Bounding H² instead of H: five Pauli strings on four qubits

Each site has a spin ½ with Pauli matrices X, Y, Z, and a string is a product of these. Enclose the lowest eigenvalue E₀ of
  (a) H = X₁ − 2Z₁Z₂ + 2Z₂X₄ − 2X₃X₄ + 2Z₁Z₂Z₄
  (b) H = 2X₁ − 3Z₁Z₂ − 3Z₂X₄ − 2X₃X₄ − 2Z₁Z₂Z₄
  (c) H = −X₁ − 2Z₁Z₂ + 2Z₂X₄ + X₃X₄ − 2Z₁Z₂Z₄
  (d) H = 2X₁ − Z₁Z₂ − 2Z₂X₄ − X₃X₄ − 2Z₁Z₂Z₄

Bounds are rounded outwards (lower ones down, upper ones up). Percentages come from the rounded numbers as printed.

(a) A sum Σ aP of mutually anticommuting strings squares to Σ a², so it is at least −√(Σ a²). Splitting the terms into such groups,
  X₁ − 2Z₁Z₂ ≥ −√(1 + 4) = −√5
  −2X₃X₄ + 2Z₁Z₂Z₄ ≥ −√(4 + 4) = −2√2
  2Z₂X₄ ≥ −2
and E₀ ≥ −2 − 2√2 − √5 ≥ −7.0645.

In H², only commuting pairs leave cross terms:
  2(X₁)(2Z₂X₄) = 4X₁Z₂X₄
  2(X₁)(−2X₃X₄) = −4X₁X₃X₄
  2(−2Z₁Z₂)(2Z₂X₄) = −8Z₁X₄
  2(−2Z₁Z₂)(−2X₃X₄) = 8Z₁Z₂X₃X₄
  2(−2Z₁Z₂)(2Z₁Z₂Z₄) = −8Z₄
  2(2Z₂X₄)(−2X₃X₄) = −8Z₂X₃
So H² = 17 + 4X₁Z₂X₄ − 4X₁X₃X₄ − 8Z₁X₄ + 8Z₁Z₂X₃X₄ − 8Z₄ − 8Z₂X₃.

Grouping again,
  −8Z₁X₄ + 4X₁Z₂X₄ ≤ √(64 + 16) = 4√5
  −4X₁X₃X₄ + 8Z₁Z₂X₃X₄ − 8Z₄ ≤ √(16 + 64 + 64) = 12
  −8Z₂X₃ ≤ 8
Thus H² ≤ 37 + 4√5 and E₀ ≥ −6.7783.

For an upper bound, take these blocks side by side (unnormalized, with Z = 1 on ↑):
  3|↑↑↑⟩ − 5|↑↑↓⟩ − |↓↑↑⟩ + |↓↑↓⟩ on sites 1, 2 and 4, with ⟨X₁⟩ = ⟨Z₁Z₂Z₄⟩ = −4/9, ⟨X₄⟩ = ⟨Z₂X₄⟩ = −8/9, ⟨Z₁Z₂⟩ = 8/9
  |↑⟩ − |↓⟩ on site 3, with ⟨X₃⟩ = −1
A term's mean is the product of its parts' means in the blocks. This gives ⟨H⟩ = −4/9 − 2·(8/9) + 2·(−8/9) − 2·(−1)·(−8/9) + 2·(−4/9) = −20/3 ≤ −6.6666.

Hence −6.7783 ≤ E₀ ≤ −6.6666, a gap of 1.7% of the trial energy's depth below the spectrum's mean (at 0). Numerically (uncertified) E₀ ≈ −6.6780, so the lower bound has 90% of the slack.

(b) Grouping the terms,
  2X₁ − 3Z₁Z₂ ≥ −√(4 + 9) = −√13
  −3Z₂X₄ − 2Z₁Z₂Z₄ ≥ −√(9 + 4) = −√13
  −2X₃X₄ ≥ −2
and E₀ ≥ −2 − 2√13 ≥ −9.2112.

The cross terms are
  2(2X₁)(−3Z₂X₄) = −12X₁Z₂X₄
  2(2X₁)(−2X₃X₄) = −8X₁X₃X₄
  2(−3Z₁Z₂)(−3Z₂X₄) = 18Z₁X₄
  2(−3Z₁Z₂)(−2X₃X₄) = 12Z₁Z₂X₃X₄
  2(−3Z₁Z₂)(−2Z₁Z₂Z₄) = 12Z₄
  2(−3Z₂X₄)(−2X₃X₄) = 12Z₂X₃
So H² = 30 − 12X₁Z₂X₄ − 8X₁X₃X₄ + 18Z₁X₄ + 12Z₁Z₂X₃X₄ + 12Z₄ + 12Z₂X₃.

Grouping again,
  18Z₁X₄ − 12X₁Z₂X₄ + 12Z₄ ≤ √(324 + 144 + 144) = 6√17
  −8X₁X₃X₄ + 12Z₁Z₂X₃X₄ ≤ √(64 + 144) = 4√13
  12Z₂X₃ ≤ 12
Thus H² ≤ 42 + 4√13 + 6√17 and E₀ ≥ −9.009.

For an upper bound, take these blocks side by side:
  4|↑↑↑⟩ + 3|↑↑↓⟩ − |↓↑↑⟩ − |↓↑↓⟩ on sites 1, 2 and 4, with ⟨X₁⟩ = −14/27, ⟨X₄⟩ = ⟨Z₂X₄⟩ = 26/27, ⟨Z₁Z₂⟩ = 23/27, ⟨Z₁Z₂Z₄⟩ = 7/27
  |↑⟩ + |↓⟩ on site 3, with ⟨X₃⟩ = 1
This gives ⟨H⟩ = 2·(−14/27) − 3·(23/27) − 3·(26/27) − 2·(26/27) − 2·(7/27) = −241/27 ≤ −8.9259.

Hence −9.009 ≤ E₀ ≤ −8.9259, a gap of 0.93% of the trial energy's depth below the spectrum's mean (at 0). Numerically E₀ ≈ −8.9443, so the lower bound has 78% of the slack.

(c) Grouping the terms,
  −X₁ − 2Z₁Z₂ ≥ −√(1 + 4) = −√5
  2Z₂X₄ − 2Z₁Z₂Z₄ ≥ −√(4 + 4) = −2√2
  X₃X₄ ≥ −1
and E₀ ≥ −1 − 2√2 − √5 ≥ −6.0645.

The cross terms are
  2(−X₁)(2Z₂X₄) = −4X₁Z₂X₄
  2(−X₁)(X₃X₄) = −2X₁X₃X₄
  2(−2Z₁Z₂)(2Z₂X₄) = −8Z₁X₄
  2(−2Z₁Z₂)(X₃X₄) = −4Z₁Z₂X₃X₄
  2(−2Z₁Z₂)(−2Z₁Z₂Z₄) = 8Z₄
  2(2Z₂X₄)(X₃X₄) = 4Z₂X₃
So H² = 14 − 4X₁Z₂X₄ − 2X₁X₃X₄ − 8Z₁X₄ − 4Z₁Z₂X₃X₄ + 8Z₄ + 4Z₂X₃.

Grouping again,
  −8Z₁X₄ − 4X₁Z₂X₄ + 8Z₄ ≤ √(64 + 16 + 64) = 12
  −2X₁X₃X₄ − 4Z₁Z₂X₃X₄ ≤ √(4 + 16) = 2√5
  4Z₂X₃ ≤ 4
Thus H² ≤ 30 + 2√5 and E₀ ≥ −5.8713.

For an upper bound, take these blocks side by side:
  7|↑↑↑⟩ − 4|↑↑↓⟩ + |↓↑↑⟩ − |↓↑↓⟩ on sites 1, 2 and 4, with ⟨X₁⟩ = 22/67, ⟨X₄⟩ = ⟨Z₂X₄⟩ = −58/67, ⟨Z₁Z₂⟩ = 63/67, ⟨Z₁Z₂Z₄⟩ = 33/67
  |↑⟩ + |↓⟩ on site 3, with ⟨X₃⟩ = 1
This gives ⟨H⟩ = −22/67 − 2·(63/67) + 2·(−58/67) − 58/67 − 2·(33/67) = −388/67 ≤ −5.7910.

Hence −5.8713 ≤ E₀ ≤ −5.7910, a gap of 1.4% of the trial energy's depth below the spectrum's mean (at 0). Numerically E₀ ≈ −5.7983, so the lower bound has 91% of the slack.

(d) Grouping the terms,
  2X₁ − Z₁Z₂ ≥ −√(4 + 1) = −√5
  −2Z₂X₄ − 2Z₁Z₂Z₄ ≥ −√(4 + 4) = −2√2
  −X₃X₄ ≥ −1
and E₀ ≥ −1 − 2√2 − √5 ≥ −6.0645.

The cross terms are
  2(2X₁)(−2Z₂X₄) = −8X₁Z₂X₄
  2(2X₁)(−X₃X₄) = −4X₁X₃X₄
  2(−Z₁Z₂)(−2Z₂X₄) = 4Z₁X₄
  2(−Z₁Z₂)(−X₃X₄) = 2Z₁Z₂X₃X₄
  2(−Z₁Z₂)(−2Z₁Z₂Z₄) = 4Z₄
  2(−2Z₂X₄)(−X₃X₄) = 4Z₂X₃
So H² = 14 − 8X₁Z₂X₄ − 4X₁X₃X₄ + 4Z₁X₄ + 2Z₁Z₂X₃X₄ + 4Z₄ + 4Z₂X₃.

Grouping again,
  4Z₁X₄ − 8X₁Z₂X₄ + 4Z₄ ≤ √(16 + 64 + 16) = 4√6
  −4X₁X₃X₄ + 2Z₁Z₂X₃X₄ ≤ √(16 + 4) = 2√5
  4Z₂X₃ ≤ 4
Thus H² ≤ 18 + 2√5 + 4√6 and E₀ ≥ −5.6807.

For an upper bound, take these blocks side by side:
  5|↑↑↑⟩ + 3|↑↑↓⟩ − 2|↓↑↑⟩ − 3|↓↑↓⟩ on sites 1, 2 and 4, with ⟨X₁⟩ = −38/47, ⟨X₄⟩ = ⟨Z₂X₄⟩ = 42/47, ⟨Z₁Z₂⟩ = ⟨Z₁Z₂Z₄⟩ = 21/47
  |↑⟩ + |↓⟩ on site 3, with ⟨X₃⟩ = 1
This gives ⟨H⟩ = 2·(−38/47) − 21/47 − 2·(42/47) − 42/47 − 2·(21/47) = −265/47 ≤ −5.6382.

Hence −5.6807 ≤ E₀ ≤ −5.6382, a gap of 0.75% of the trial energy's depth below the spectrum's mean (at 0). Numerically E₀ ≈ −5.6569, so the lower bound has 56% of the slack.